From DQG towards DQG+T1+T2, one inequality at a time: ketene (H₂CCO), (8e, 8o)

The model geometry is planar C2v, with these bond lengths in Å: C1–C2 1.32; C2–O 1.16; C1–H1, C1–H2 1.09. Angles: C1–C2–O 180°, H1–C1–C2 120°. H is the Coulomb Hamiltonian of 8 electrons in the 8 natural orbitals of a ¹A₁ CASSCF/def2-SVP solution, with 7 inner orbitals (5 a₁, 1 b₁, 1 b₂) kept full. This finite model is defined by its integrals in double precision, and its lower bounds say nothing about the continuum.

Orbitals (C2v labels; main atomic weights):
1 (a₁): σ(C1–C2, C2–O); C2 2s 40%, O 2p 30%
2 (a₁): σ(C1–C2, C2–O); C2 2p 41%, O 2p 35%
3 (b₁): π(C1–C2); C1 2p 62%, C2 2p 35%
4 (b₂): in-plane π(C2–O); O 2p 67%, C2 2p 31%
5 (b₂): in-plane π*(C2–O); C2 2p 61%, O 2p 30%
6 (b₁): π*(C1–C2, C2–O); C2 2p 51%, C1 2p 36%
7 (a₁): σ*(C1–C2, C2–O); C2 2s 53%, C1 2p 13%, O 2p 13%
8 (a₁): σ*(C1–C2, C2–O); C2 2p 40%, C1 2p 16%, C1 2s 15%, non-valence 10%

The determinant Φ with occupations |22220000⟩ lies at −151.6037 hartree. E is H's lowest singlet eigenvalue, in millihartree (mEh) from there, and −E will be called the correlation energy. Starting from the DQG lower bound, how much does each short violated inequality of type T1 or T2 buy?

Energy bounds are rounded outwards (lower ones down, upper ones up). The gaps and percentages that follow come from the printed numbers.

⟨H⟩ is linear in the one- and two-electron density matrices (the moments), so its minimum under conditions that every state obeys is a lower bound, here certified in interval arithmetic. The minimizing moments are called the optimum. With annihilators a, occupations n = a†a and their total N, ⟨B†B⟩ ≥ 0 for any linear combination B of monomials aa (D), a†a† (Q) or a†a (G). For aaa (T1) or a†aa (T2), the three-electron terms cancel in ⟨B†B + BB†⟩ ≥ 0. The moments are spin-invariant, and obey the sum rules ⟨X(N − 8)⟩ = ⟨XS_z⟩ = 0 for X = 1 or a†a.

Full CI (492 ¹A₁ functions) gives a state Ψ with the leading weights |22220000⟩ 0.933, |22202000⟩ 0.019, |22020200⟩ 0.018, |21211010⟩ 0.0040, |12120110⟩ 0.0039, |12211010⟩ 0.0038 and occupations 1.983, 1.980, 1.951, 1.949, 0.052, 0.048, 0.024, 0.012. Ψ proves E ≤ −118.413 and is numerically exact, so a lower bound's gap to that is its own slack. DQG gives E ≥ −131.48, a gap of 11% of the correlation energy, and DQG+T1+T2 gives E ≥ −118.791 (0.32%, in 1.5 s). Each step below finds a few monomials that expose a violation in the last optimum, imposes the condition on all their combinations (a small block of its matrix), and minimizes again. Progress is given as a share of the way from DQG to DQG+T1+T2. Moments are uncertified, and those of the DQG optimum include the occupations 1.976, 1.979, 1.945, 1.943, 0.059, 0.055, 0.028, 0.015.

Step 1. The optimum violates T1 on orbitals 2 [σ(C1–C2, C2–O)] and 7, 8 [σ*(C1–C2, C2–O)]. For B = a₈↑a₇↑a₂↑ (braces are anticommutators), {B†, B} = n₂↑n₇↑n₈↑ + (1−n₂↑)(1−n₇↑)(1−n₈↑) = 1 − n₂↑ − n₇↑ − n₈↑ + n₂↑n₇↑ + n₂↑n₈↑ + n₇↑n₈↑ has the rounded mean 0.000 in Ψ, but −0.003 in that optimum. Then E ≥ −130.65, up by 0.83, and 6.5% of the way.

Step 2. The optimum violates T2 on orbitals 1 [σ(C1–C2, C2–O)], 3 [π(C1–C2)] and 4 [in-plane π(C2–O)]. For B = a†₁↓a₄↑a₃↑, {B†, B} = (1−n₁↓)n₃↑n₄↑ + n₁↓(1−n₃↑)(1−n₄↑) = n₁↓ − n₁↓n₃↑ − n₁↓n₄↑ + n₃↑n₄↑ has the mean 0.005 in Ψ, but −0.003 in that optimum. Then E ≥ −130.64, up by 0.01, and 6.6% of the way.

Step 3. The optimum violates T2 on orbitals 1 [σ(C1–C2, C2–O)], 3 [π(C1–C2)], 4 [in-plane π(C2–O)], 5 [in-plane π*(C2–O)] and 7 [σ*(C1–C2, C2–O)]. Take B₁ = a†₃↓a₇↑a₄↑ and B₂ = a†₃↓a₅↑a₁↑.
rounded mean of | Ψ | after step 2
{B₁†, B₁} = (1−n₃↓)n₄↑n₇↑ + n₃↓(1−n₄↑)(1−n₇↑) = n₃↓ − n₃↓n₄↑ − n₃↓n₇↑ + n₄↑n₇↑ | 0.0255 | 0.0275
{B₂†, B₂} = n₁↑(1−n₃↓)n₅↑ + (1−n₁↑)n₃↓(1−n₅↑) | 0.0052 | −0.0003
{B₁†, B₂} = [(1−n₃↓) + n₃↓]a†₄↑a†₇↑a₅↑a₁↑ = a†₄↑a†₇↑a₅↑a₁↑ | 0.0074 | 0.0088
The last column's −0.0003 for B₂ is already impossible, and the cross term makes it worse. For B = B₁ − 2B₂, ⟨B†B + BB†⟩ = 0.0275 − 4×0.0003 − 4×0.0088 = −0.0089, against 0.0167 in Ψ. Then E ≥ −130.58, up by 0.06, and 7.1% of the way.

Step 4. The optimum violates T2 on orbitals 3 [π(C1–C2)], 5 [in-plane π*(C2–O)] and 6 [π*(C1–C2, C2–O)]. Take B₁ = a†₅↑a₆↑a₃↑ and B₂ = a†₅↓a₆↓a₃↑.
rounded mean of | Ψ | after step 3
{B₁†, B₁} = n₃↑(1−n₅↑)n₆↑ + (1−n₃↑)n₅↑(1−n₆↑) = n₅↑ − n₃↑n₅↑ + n₃↑n₆↑ − n₅↑n₆↑ | 0.0014 | −0.0002
{B₂†, B₂} = n₃↑(1−n₅↓)n₆↓ + (1−n₃↑)n₅↓(1−n₆↓) | 0.0048 | −0.0003
{B₁†, B₂} = −[n₃↑ + (1−n₃↑)]a†₅↓a†₆↑a₆↓a₅↑ = −a†₅↓a†₆↑a₆↓a₅↑ | 0.0001 | −0.0024
The last column's −0.0003 for B₂ is already impossible, and the cross term makes it worse. For B = B₁ + B₂, ⟨B†B + BB†⟩ = −0.0002 − 0.0003 − 2×0.0024 = −0.0053, against 0.0064 in Ψ. Then E ≥ −130.56, up by 0.02, and 7.3% of the way.

Step 5. The optimum violates T2 on orbitals 1 [σ(C1–C2, C2–O)], 4 [in-plane π(C2–O)] and 5 [in-plane π*(C2–O)]. Take B₁ = a†₅↓a₄↑a₁↑ and B₂ = a†₁↓a₅↑a₄↑.
rounded mean of | Ψ | after step 4
{B₁†, B₁} = n₁↑n₄↑(1−n₅↓) + (1−n₁↑)(1−n₄↑)n₅↓ = n₅↓ + n₁↑n₄↑ − n₁↑n₅↓ − n₄↑n₅↓ | 0.9629 | 0.9670
{B₂†, B₂} = (1−n₁↓)n₄↑n₅↑ + n₁↓(1−n₄↑)(1−n₅↑) | 0.0010 | 0.0002
{B₁†, B₂} = [n₄↑ + (1−n₄↑)]a†₁↑a†₁↓a₅↓a₅↑ = a†₁↑a†₁↓a₅↓a₅↑ | −0.0214 | −0.0486
In the last column the cross term's size exceeds the Cauchy–Schwarz limit √(0.9670×0.0002) = 0.0139. For B = B₁ + 13B₂, ⟨B†B + BB†⟩ = 0.9670 + 169×0.0002 − 26×0.0486 = −0.2628, against 0.5755 in Ψ. Then E ≥ −130.43, up by 0.13, and 8.3% of the way.

Step 6. The optimum violates T2 on orbitals 3 [π(C1–C2)], 4 [in-plane π(C2–O)], 5 [in-plane π*(C2–O)] and 6 [π*(C1–C2, C2–O)]. Take B₁ = a†₃↓a₄↓a₄↑ and B₂ = a†₆↑a₅↑a₄↑.
rounded mean of | Ψ | after step 5
{B₁†, B₁} = (1−n₃↓)n₄↑n₄↓ + n₃↓(1−n₄↑)(1−n₄↓) = n₃↓ − n₃↓n₄↑ − n₃↓n₄↓ + n₄↑n₄↓ | 0.0428 | 0.0378
{B₂†, B₂} = n₄↑n₅↑(1−n₆↑) + (1−n₄↑)(1−n₅↑)n₆↑ | 0.0014 | 0.0002
{B₁†, B₂} = [n₄↑ + (1−n₄↑)]a†₄↓a†₆↑a₅↑a₃↓ = a†₄↓a†₆↑a₅↑a₃↓ | 0.0037 | 0.0092
In the last column the cross term's size exceeds the Cauchy–Schwarz limit √(0.0378×0.0002) = 0.0027. For B = B₁ − 3B₂, ⟨B†B + BB†⟩ = 0.0378 + 9×0.0002 − 6×0.0092 = −0.0156, against 0.0332 in Ψ. Then E ≥ −130.41, up by 0.02, and 8.4% of the way.

Step 7. The optimum violates T1 on orbitals 3 [π(C1–C2)], 6 [π*(C1–C2, C2–O)] and 7 [σ*(C1–C2, C2–O)]. Take B₁ = a₇↑a₆↑a₃↓ and B₂ = a₇↓a₆↑a₃↑.
rounded mean of | Ψ | after step 6
{B₁†, B₁} = n₃↓n₆↑n₇↑ + (1−n₃↓)(1−n₆↑)(1−n₇↑) = 1 − n₃↓ − n₆↑ − n₇↑ + n₃↓n₆↑ + n₃↓n₇↑ + n₆↑n₇↑ | 0.0030 | 0.0013
{B₂†, B₂} = n₃↑n₆↑n₇↓ + (1−n₃↑)(1−n₆↑)(1−n₇↓) | 0.0016 | 0.0001
{B₁†, B₂} = [n₆↑ + (1−n₆↑)]a†₃↓a†₇↑a₇↓a₃↑ = a†₃↓a†₇↑a₇↓a₃↑ | 0.0009 | 0.0024
In the last column the cross term's size exceeds the Cauchy–Schwarz limit √(0.0013×0.0001) = 0.0004. For B = B₁ − B₂, ⟨B†B + BB†⟩ = 0.0013 + 0.0001 − 2×0.0024 = −0.0034, against 0.0028 in Ψ. Then E ≥ −130.39, up by 0.02, and 8.6% of the way.

Step 8. The optimum violates T1 on orbitals 1 [σ(C1–C2, C2–O)], 4 [in-plane π(C2–O)] and 5 [in-plane π*(C2–O)]. Take B₁ = a₅↑a₁↓a₁↑ and B₂ = a₅↑a₄↓a₄↑.
rounded mean of | Ψ | after step 7
{B₁†, B₁} = n₁↑n₁↓n₅↑ + (1−n₁↑)(1−n₁↓)(1−n₅↑) = 1 − n₁↑ − n₁↓ − n₅↑ + n₁↑n₁↓ + n₁↑n₅↑ + n₁↓n₅↑ | 0.0246 | 0.0224
{B₂†, B₂} = n₄↑n₄↓n₅↑ + (1−n₄↑)(1−n₄↓)(1−n₅↑) | 0.0008 | 0.0004
{B₁†, B₂} = [n₅↑ + (1−n₅↑)]a†₁↑a†₁↓a₄↓a₄↑ = a†₁↑a†₁↓a₄↓a₄↑ | 0.0035 | 0.0065
In the last column the cross term's size exceeds the Cauchy–Schwarz limit √(0.0224×0.0004) = 0.0030. For B = B₁ − 3B₂, ⟨B†B + BB†⟩ = 0.0224 + 9×0.0004 − 6×0.0065 = −0.0130, against 0.0108 in Ψ. Then E ≥ −130.35, up by 0.04, and 8.9% of the way.

Some later steps, taken in the same way:
step | type | the block's lowest eigenvalue | E ≥ | of the way | gap over −E
10 | T2 | −0.0023 | −130.21 | 10% | 10%
15 | T2 | −0.0017 | −129.84 | 13% | 9.7%
20 | T1 | −0.0011 | −129.72 | 14% | 9.5%
30 | T1 | −0.00069 | −129.29 | 17% | 9.2%
40 | T1 | −0.00048 | −128.85 | 21% | 8.8%

At step 10, withdrawing the block of step 1, 2, 3, 4, 5, 6, 7 or 8 would cost 0.89, under 0.01, 0.07, 0.01, 0.05, 0.01, under 0.01 or 0.06 mEh. After step 40, the whole matrices still have an eigenvalue of −0.0041 in T1 and −0.0073 in T2.